Casimir bounds for Mn₁₅ as a polyhedron of 13 triangles, 3 pentagons and 1 hexagon

Sites 1, 2, 4…9, 11, 12, 13, 14 are Mn³⁺ (s = 2); sites 3, 10, 15 are Mn⁴⁺ (s = 3/2). H = Σ J Sᵢ·Sⱼ over 30 bonds (model values, cm⁻¹):
J = 40 on 2–3, 6–15, 9–10
J = 20 on 1–3, 3–4, 3–5, 4–5, 4–11, 5–14, 7–15, 8–10, 10–11, 10–12, 11–12, 12–13, 13–14, 13–15, 14–15
J = −8 on 2–4, 6–14, 9–12
J = 6 on 1–2, 1–7, 1–8, 2–11, 5–6, 6–7, 7–8, 8–9, 9–13
Bound E₀, the lowest of its 1.6×10¹⁰ energies, by splitting H into solvable pieces.

Bounds, including those in the coupled state's steps, are rounded outwards (lower ones down, upper ones up). Gaps, the slack and its shares come from the printed numbers.

If H is a sum of pieces, E₀ is at least the sum of their lowest eigenvalues. S(A) sums the spins on the sites A, so S(A)² = Σ s(s+1) + 2Σ Sᵢ·Sⱼ. Two such spins of sizes a and b, coupled to c (written a ⊗ b → c), have S(A)·S(B) = [c(c+1) − a(a+1) − b(b+1)]/2. Images are under the 3 symmetries generated by (1 8 7)(2 9 6)(3 10 15)(4 12 14)(5 11 13).

Minimizing each bond, E₀ ≥ −9×6×2×(2 + 1) − 9×20×(3/2)×(2 + 1) − 3×40×(3/2)×(2 + 1) − 3×8×2×2 − 6×20×2×(2 + 1) = −2490. That would need S₁·S(2,3,7,8) = −3×6 − 4.5 = −22.5, below its minimum −17.

A star is a site with some of its neighbours. A linear program shares the couplings among stars:
  3 S₁·S(2,3,7,8) ≥ −3×2×(15/2 + 1) = −51; likewise S₇·S(1,6,8,15) and S₈·S(1,7,9,10)
  6 S₅·S(3,4,6,14) ≥ −6×2×(15/2 + 1) = −102; likewise S₁₁·S(2,4,10,12) and S₁₃·S(9,12,14,15)
  14 S₅·S(3,4,14) ≥ −14×2×(11/2 + 1) = −182; likewise S₁₁·S(4,10,12) and S₁₃·S(12,14,15)
  3 S₂·S(1,3) ≥ −3×2×(7/2 + 1) = −27; likewise S₆·S(7,15) and S₉·S(8,10)
  17 S₃·S(1,2) ≥ −17×(3/2)×(4 + 1) = −127.5; likewise S₁₀·S(8,9) and S₁₅·S(6,7)
  20 S₃·S(2,4) ≥ −20×(3/2)×(4 + 1) = −150; likewise S₁₀·S(9,12) and S₁₅·S(6,14)
  −8 S₂·S₄ ≥ −8×2×2 = −32; likewise S₆·S₁₄ and S₉·S₁₂
Pairs in several pieces get their full J: 2×3 = 6 on 1–2, 1–7; 17 + 3 = 20 on 1–3; 20 + 17 + 3 = 40 on 2–3; 14 + 6 = 20 on 3–5, 4–5, 4–11 (and pairs equivalent by symmetry). So E₀ ≥ −3×51 − 3×102 − 3×182 − 3×27 − 3×127.5 − 3×150 − 3×32 = −2014.5. No weights do better: ⟨Sᵢ·Sⱼ⟩ = −4.5 on 1–2, 2–3; −3 on 1–3, 3–4, 3–5; −4.75 on 1–7; 4 on 2–4; −4 on 2–11, 4–11; −6 on 4–5 (and images) obeys all such inequalities at this energy. But it makes S(1,7,8)² = 18 + 2×(−3×4.75) = −10.5, below its minimum 0.

Adding triangles:
  3 S(1,2,3)² ≥ 3×(1/2)×(3/2) = 2.25; likewise S(6,7,15)² and S(8,9,10)²
  3 S(1,7,8)² ≥ 0
  14 S₃·S(1,2) ≥ −14×(3/2)×(4 + 1) = −105; likewise S₁₀·S(8,9) and S₁₅·S(6,7)
  10 S(3,4,5)² ≥ 10×(1/2)×(3/2) = 7.5; likewise S(10,11,12)² and S(13,14,15)²
  6 S₅·S(6,14) ≥ −6×2×(4 + 1) = −60; likewise S₁₁·S(2,4) and S₁₃·S(9,12)
  20 S₂·S₃ ≥ −20×(3/2)×(2 + 1) = −90; likewise S₆·S₁₅ and S₉·S₁₀
  −8 S₂·S₄ ≥ −8×2×2 = −32; likewise S₆·S₁₄ and S₉·S₁₂
  14 S₄·S₁₁ ≥ −14×2×(2 + 1) = −84; likewise S₅·S₁₄ and S₁₂·S₁₃
Pairs in several pieces get their full J: 14 + 6 = 20 on 1–3, 4–11; 20 + 14 + 6 = 40 on 2–3 (and pairs equivalent by symmetry). Subtract the squares' s(s+1) terms, 87×6 + 39×3.75 = 668.25. So E₀ ≥ 3×2.25 − 3×105 + 3×7.5 − 3×60 − 3×90 − 3×32 − 3×84 − 668.25 = −1752. Bicliques such as S(1,4)·S(2,3) gain nothing.

S(A)², S(B)² and S(A)·S(B) commute, so mixed pieces are solvable too, bonded or not:
  20 S₃·S(1,2,4,5) + 2.5 S(1,2,4,5)² is least at 3/2 ⊗ 6 → 9/2: 20×(−10.5) + 2.5×42 = −105 [3 images]
  −5 S(1,2)·S(4,5) + 0.5 S(1,2)² + 5 S(4,5)² is least at 4 ⊗ 2 → 6: −5×8 + 0.5×20 + 5×6 = 0 [3 images]
  5 S₄·S(3,5,11) ≥ −5×2×(11/2 + 1) = −65; likewise S₁₂·S(10,11,13) and S₁₄·S(5,13,15)
  3 S(1,7,8)² ≥ 0
  −5 S₄·S(2,3) + 10 S(2,3)² is least at 2 ⊗ 1/2 → 5/2: −5×1 + 10×0.75 = 2.5 [3 images]
  6 S₅·S(6,14) − 1.5 S(6,14)² is least at 2 ⊗ 4 → 2: 6×(−10) − 1.5×20 = −90 [3 images]
  9 S₄·S₁₁ ≥ −9×2×(2 + 1) = −54; likewise S₅·S₁₄ and S₁₂·S₁₃
Pairs in several pieces get their full J: 5 + 1 = 6 on 1–2; 5 − 5 = 0 on 1–4, 1–5, 2–5; 2×20 = 40 on 2–3; 5 − 3 − 2×5 = −8 on 2–4; 20 + 5 − 5 = 20 on 3–4; 10 + 2×5 = 20 on 4–5; 9 + 6 + 5 = 20 on 4–11 (and pairs equivalent by symmetry). Subtract the squares' s(s+1) terms, 30×3.75 + 93×6 = 670.5. So E₀ ≥ −3×105 − 3×65 + 3×2.5 − 3×90 − 3×54 − 670.5 = −1605.

Any state's mean energy bounds E₀ from above. A collinear state with 2, 4, 6, 7, 8, 9, 12, 14 down frustrates 1–3, 3–5, 6–7, 7–8, 8–9, 10–11, 13–15 and gives −3×120 − 6×80 − 5×60 − 3×32 − 6×24 + 3×24 + 4×60 = −1068. In a coupled state Sᵢ acts as gᵢS(A) (projection theorem), with g = 1 at first. Joining A to B adds the energy K times the product S(A)·S(B), where K = Σ J gᵢgⱼ over the bonds between them:
  Align S(1,2,4) to 6: g = 1/3, inner bonds 6×4 − 8×4 = −8.
  Align S(5,13) to 4: g = 1/2.
  Align S(8,9) to 4: g = 1/2, inner bonds 6×4 = 24.
  S(1,2,4) with S₃, 6 ⊗ 3/2 → 9/2: product (24.75 − 42 − 3.75)/2 = −10.5, K = 2×20×(1/3) + 40×(1/3) = 80/3, energy −280; g scales by (42 − 10.5)/24.75 = 14/11 and −3/11.
  S(8,9) with S₁₀, 4 ⊗ 3/2 → 5/2: product (8.75 − 20 − 3.75)/2 = −7.5, K = 20×(1/2) + 40×(1/2) = 30, energy −225; g scales by (20 − 7.5)/8.75 = 10/7 and −3/7.
  S(1,2,3,4) with S₁₂, 9/2 ⊗ 2 → 13/2: product (48.75 − 24.75 − 6)/2 = 9, K = 0, energy 0; g scales by (24.75 + 9)/48.75 = 9/13 and 4/13.
  S(1,2,3,4,12) with S₁₁, 13/2 ⊗ 2 → 9/2: product (24.75 − 48.75 − 6)/2 = −15, K = 6×(42/143) + 20×(42/143) + 20×(4/13) = 1972/143, energy < −206.85; g scales by (48.75 − 15)/24.75 = 15/11 and −4/11.
  S(1,2,3,4,11,12) with S(8,9,10), 9/2 ⊗ 5/2 → 7: product (56 − 24.75 − 8.75)/2 = 11.25, K = 6×(630/1573)×(5/7) + 20×(−3/7)×(−4/11) − 8×(60/143)×(5/7) + 20×(−3/7)×(60/143) < −1.1606, energy < −13.05; g scales by (24.75 + 11.25)/56 = 9/14 and 5/14.
  S(1,2,3,4,8…12) with S₇, 7 ⊗ 2 → 5: product (30 − 56 − 6)/2 = −16, K = 6×(405/1573) + 6×(25/98) > 3.0754, energy < −49.20; g scales by (56 − 16)/30 = 4/3 and −1/3.
  S(1,2,3,4,7…12) with S₁₄, 5 ⊗ 2 → 7: product (56 − 30 − 6)/2 = 10, K = 0, energy 0; g scales by (30 + 10)/56 = 5/7 and 2/7.
  S(1,2,3,4,7…12,14) with S(5,13), 7 ⊗ 4 → 3: product (12 − 56 − 20)/2 = −32, K = 20×(−12150/77077)×(1/2) + 20×(2700/11011)×(1/2) + 6×(250/1029)×(1/2) + 20×(1800/7007)×(1/2) + 2×20×(2/7)×(1/2) > 9.8877, energy < −316.40; g scales by (56 − 32)/12 = 2 and −1.
  S₆ with S₁₅, 2 ⊗ 3/2 → 1/2: product (0.75 − 6 − 3.75)/2 = −4.5, K = 40, energy −180; g scales by (6 − 4.5)/0.75 = 2 and −1.
  S(1…5,7…14) with S(6,15), 3 ⊗ 1/2 → 7/2: product (15.75 − 12 − 0.75)/2 = 1.5, K = 6×(−1/2)×2 + 6×(−10/21)×2 + 20×(−1)×(−10/21) + 20×(−1)×(−1/2) − 8×(4/7)×2 + 20×(−1)×(4/7) = −268/21, energy −134/7.
So E₀ ≤ −8 + 24 − 280 − 225 − 206.85 − 13.05 − 49.20 − 316.40 − 180 − 134/7 < −1273.6, with S = 7/2.

method | certified E₀ | relative gap to −1402.1
30 bonds | ≥ −2490.0 | 78%
+ 165 stars | ≥ −2014.5 | 44%
+ 13 triangles | ≥ −1752.0 | 25%
+ 9 bicliques | ≥ −1752.0 | 25%
19 pieces as above | ≥ −1605.0 | 14%
best mixed pieces found on pairs, ≤ 6 connected sites, stars or bicliques (1 s) | ≥ −1569.8 | 12%
SDP, ⟨O†O⟩ ≥ 0 for O linear in the spins (35 moments, <0.1 s) | ≥ −1823.5 | 30%
SDP, O quadratic (1890 moments, 9 s) | ≥ −1430.3 | 2.0%
collinear | ≤ −1068.0 | 24%
coupled | ≤ −1273.6 | 9.2%
matrix-product state (80 multiplets kept, S = 5/2, 13 s) | ≤ −1402.1 | 0

Uncertified ⟨Sᵢ·Sⱼ⟩, averaged over images, in the matrix-product state (coupled state in brackets): 2.83 (2.19) on 1–2, −2.83 (−2.18) on 1–3, −2.52 (−1.66) on 1–7, −3.87 (−3.92) on 2–3, 3.39 (3.03) on 2–4, −3.93 (−3.26) on 2–11, −2.30 (−2.13) on 3–4, 0.13 (1.68) on 3–5, −3.34 (−4.37) on 4–5, −4.86 (−4.36) on 4–11. The last split's slack, −1402.1 + 1605 = 202.9, divides among its pieces by how far their means in that state (from unrounded correlations) exceed their minima:
piece | mean | minimum | share with images
5 S₄·S(3,5,11) | −52.5 | −65 | 18%
−5 S₄·S(2,3) + 10 S(2,3)² | 14.8 | 2.5 | 18%
−5 S(1,2)·S(4,5) + 0.5 S(1,2)² + 5 S(4,5)² | 12 | 0 | 18%
9 S₄·S₁₁ | −43.7 | −54 | 15%
6 S₅·S(6,14) − 1.5 S(6,14)² | −80.9 | −90 | 13%
20 S₃·S(1,2,4,5) + 2.5 S(1,2,4,5)² | −96.4 | −105 | 13%
3 S(1,7,8)² | 8.6 | 0 | 4%
Rounding makes the shares total 99%.